Electrons at fillings 1/4, 4/11 and 3/5 of a Landau level that is 75% n = 1 and 25% n = 0, with Yukawa repulsion

Spin-polarized electrons on the infinite plane are confined to a Landau level that is 75% n = 1 and 25% n = 0, with ν particles per flux quantum. Lengths are in magnetic lengths ℓ, and energies in e²/ℓ. The pair potential is v(r) = exp(−0.15r)/r, with transform v̂(k) = 2π/√(k² + 0.0225). The level's form factor is F = 1 − (3/8)x, with x = k². We bound ε, the least interaction energy per particle less the uniform mean field, in this projected model.

Bounds are rounded outwards: lower ones and their terms down, and upper ones (the trial states' energies) up. Gaps and percentages come from the printed numbers.

The guiding centres Rⱼ have a structure factor s = ⟨|Σⱼ exp(ik·Rⱼ)|²⟩/N ≥ 0, averaged over angles and without the mean density's peak. Write x = k² and [f] = ∫s f exp(−x/2) dx. A particle has on average aₘ = 2ν − 2(−1)ᵐ + [Lₘ] ≥ 0 partners of relative angular momentum m, with Laguerre's Lₘ(x). The statistics make aₘ = 0 for even m. Pairs of holes can't be negative in number either, so aₘ ≥ 8 − 4/ν for odd m. With U = (1 − (3/8)x)² v̂/(4π), ε = ε₀ + [U]/2, where ε₀ = −½∫U exp(−x/2) dx = −0.35611, rounded down. Since s ≥ 0, any W ≤ U has [W] ≤ [U]. A certificate is a W whose moment the constraints bound from below. Interval arithmetic proves each inequality for all x > 0.

Those are the pair constraints. For three-fermion operators O, ⟨O†O + OO†⟩ ≥ 0 gives matrix conditions on the same unknowns. T2 is for a pair with odd m and a hole with angular momentum j about it, up to some m + j. Its diagonal is aₘ/4 + [ψ] ≥ 1, where ψ = 2(i!/(i + l)!) xˡ Lᵢ⁽ˡ⁾(x)² exp(−x/2), i = min(m, j) and l = |m − j|. T1 is for three particles, up to some total angular momentum, and starts with 3a₁ + a₃ ≥ 16 − 16/(3ν).

ν = 1/4. Use T2 for m = 1 and j = 2, with ψ = x(2 − x)² exp(−x/2).
W = 0.1622L₀ + 0.07825L₁ + 0.0604L₂ + 0.0054L₃ + 0.0246ψ = 0.30625 − 0.21525x + 0.0766x²/2 − 0.0054x³/6 + 0.0246ψ ≤ U

x | 0.5 | 1 | 2 | 4 | 7.2 | 11.1 | 15
U | 0.4566 | 0.1932 | 0.0220 | 0.0623 | 0.5377 | 1.499 | 2.759
W | 0.2296 | 0.1433 | 0.0218 | 0.0537 | 0.5369 | 1.493 | 2.692

So [W] = 0.3025 − 0.6125ν + 0.0721a₁ + 0.0054a₃ + 0.0246(a₁/4 + [ψ] − 1), and ε ≥ −0.35611 + 0.07468 = −0.28143.

ν = 4/11. Use T2 for m = 1 and j = 2, with ψ = x(2 − x)² exp(−x/2). The optimum with pair constraints alone violates it, with a₁/4 + [ψ] = 0.971.
W = 0.13952L₀ + 0.061935L₁ + 0.05708L₂ + 0.0051L₃ + 0.0175ψ = 0.263635 − 0.191395x + 0.07238x²/2 − 0.0051x³/6 + 0.0175ψ ≤ U

x | 0.5 | 1 | 2.6 | 4 | 6.7 | 10 | 15
U | 0.4566 | 0.1932 | 0.0002 | 0.0623 | 0.4412 | 1.194 | 2.759
W | 0.1922 | 0.1182 | 0.0002 | 0.0606 | 0.4411 | 1.194 | 2.691

So [W] ≥ 0.09169 + 0.04226a₁ + 0.0175(a₁/4 + [ψ] − 1) + 0.0051(3a₁ + a₃ − 4/3), and ε ≥ −0.35611 + 0.04584 = −0.31027.

ν = 3/5.
W = 0.1368L₀ + 0.0557L₁ + 0.0636L₂ + 0.0103L₃ − 0.0001L₄ = 0.2663 − 0.2134x + 0.0939x²/2 − 0.0099x³/6 − 0.0001x⁴/24 ≤ U

x | 0.5 | 1 | 2 | 2.8 | 4 | 7.2 | 10 | 15
U | 0.4566 | 0.1932 | 0.0220 | 0.0007 | 0.0623 | 0.5377 | 1.194 | 2.759
W | 0.1711 | 0.0982 | 0.0140 | 0.0004 | 0.0572 | 0.5367 | 1.136 | 1.849

So [W] ≥ 0.05535 + 0.0248(a₁ − 4/3) + 0.0103(3a₁ + a₃ − 64/9), and ε ≥ −0.35611 + 0.02767 = −0.32844.

Upper bounds come from Hartree–Fock states. Uniform occupation gives νε₀, and each density wave adds its direct energy less its exchange. Laughlin's 1/p state has aₘ = 0 for m < p, so its energy is at most the largest that the constraints then allow.

State | ν = 1/4 | ν = 4/11 | ν = 3/5
uniform occupation | −0.0890 | −0.1294 | −0.2136
stripes | −0.2174 (period 4.8) | −0.2494 (period 4.4) | −0.2902 (period 4.4)
triangular Wigner crystal | −0.2509 | −0.2698 | −0.3009 (of holes)
triangular crystal of 2-particle bubbles | −0.1920 | −0.2473 | −0.2909 (of holes)
triangular crystal of 3-particle bubbles | −0.1270 | −0.2111 | −0.2714 (of holes)
Laughlin fluid | 0.1856 (1/3 with quasiholes) | – | –
domains of Laughlin's 1/3 and 2/3 | – | −0.0300 | −0.1107

Optimized lower bounds follow, first from the pair constraints up to a given m, and last with one group of them left out.

Constraints | ν = 1/4 | ν = 4/11 | ν = 3/5 | Time
s ≥ 0 alone | −0.3562 | −0.3562 | −0.3562 | –
m ≤ 1 | −0.3562 | −0.3562 | −0.3562 | 0.03 s
m ≤ 3 | −0.2827 | −0.3158 | −0.3338 | 0.04 s
m ≤ 5 | −0.2779 | −0.3133 | −0.3308 | 0.05 s
m ≤ 7 | −0.2779 | −0.3133 | −0.3307 | 0.07 s
m ≤ 11 | −0.2775 | −0.3115 | −0.3297 | 0.1 s
m ≤ 15 | −0.2771 | −0.3112 | −0.3297 | 0.2 s
m ≤ 19 | −0.2770 | −0.3111 | −0.3297 | 0.1 s
pairs and T1 to 15 | −0.2770 | −0.3095 | −0.3269 | 0.3 s
pairs and T2 to 4 | −0.2770 | −0.3107 | −0.3297 | 0.2 s
pairs and T2 to 10 | −0.2754 | −0.3002 | −0.3215 | 0.6 s
pairs and T1 to 15 and T2 to 16 | −0.2718 | −0.2991 | −0.3209 | 1.6 s
m ≤ 19 without the statistics' zeros | −0.2775 | −0.3151 | −0.3335 | –
m ≤ 19 without aₘ ≥ 0 | −0.3104 | −0.3173 | −0.3297 | –
m ≤ 19 without hole pairs | – | – | −0.3317 | –

With gaps relative to the best trial state's gain over uniform occupation:
At ν = 1/4, −0.2718 ≤ ε ≤ −0.2509 (13%); T1 and T2 close 20% of the gap that pairs leave.
At ν = 4/11, −0.2991 ≤ ε ≤ −0.2698 (21%); T1 and T2 close 29% of the gap that pairs leave.
At ν = 3/5, −0.3209 ≤ ε ≤ −0.3009 (23%); T1 and T2 close 31% of the gap that pairs leave.

The first amplitudes at the relaxations' optima are uncertified, and 0 means under 0.0005.

m | 1 | 3 | 5 | 7
pseudopotential Vₘ | 0.348 | 0.191 | 0.122 | 0.0899
ν = 1/4: aₘ with pair constraints | 0 | 0 | 0.60 | 5.27
with T1 and T2 | 0 | 0 | 2.32 | 1.02
in the best trial state | 0.06 | 0.54 | 1.42 | 1.78
ν = 4/11: aₘ with pair constraints | 0 | 1.10 | 4.73 | 0.66
with T1 and T2 | 0 | 2.11 | 2.26 | 1.23
in the best trial state | 0.41 | 1.70 | 2.13 | 1.38
ν = 3/5: aₘ with pair constraints | 1.33 | 2.69 | 4.22 | 1.41
with T1 and T2 | 1.41 | 3.08 | 2.77 | 2.11
in the best trial state | 1.72 | 2.67 | 2.74 | 2.19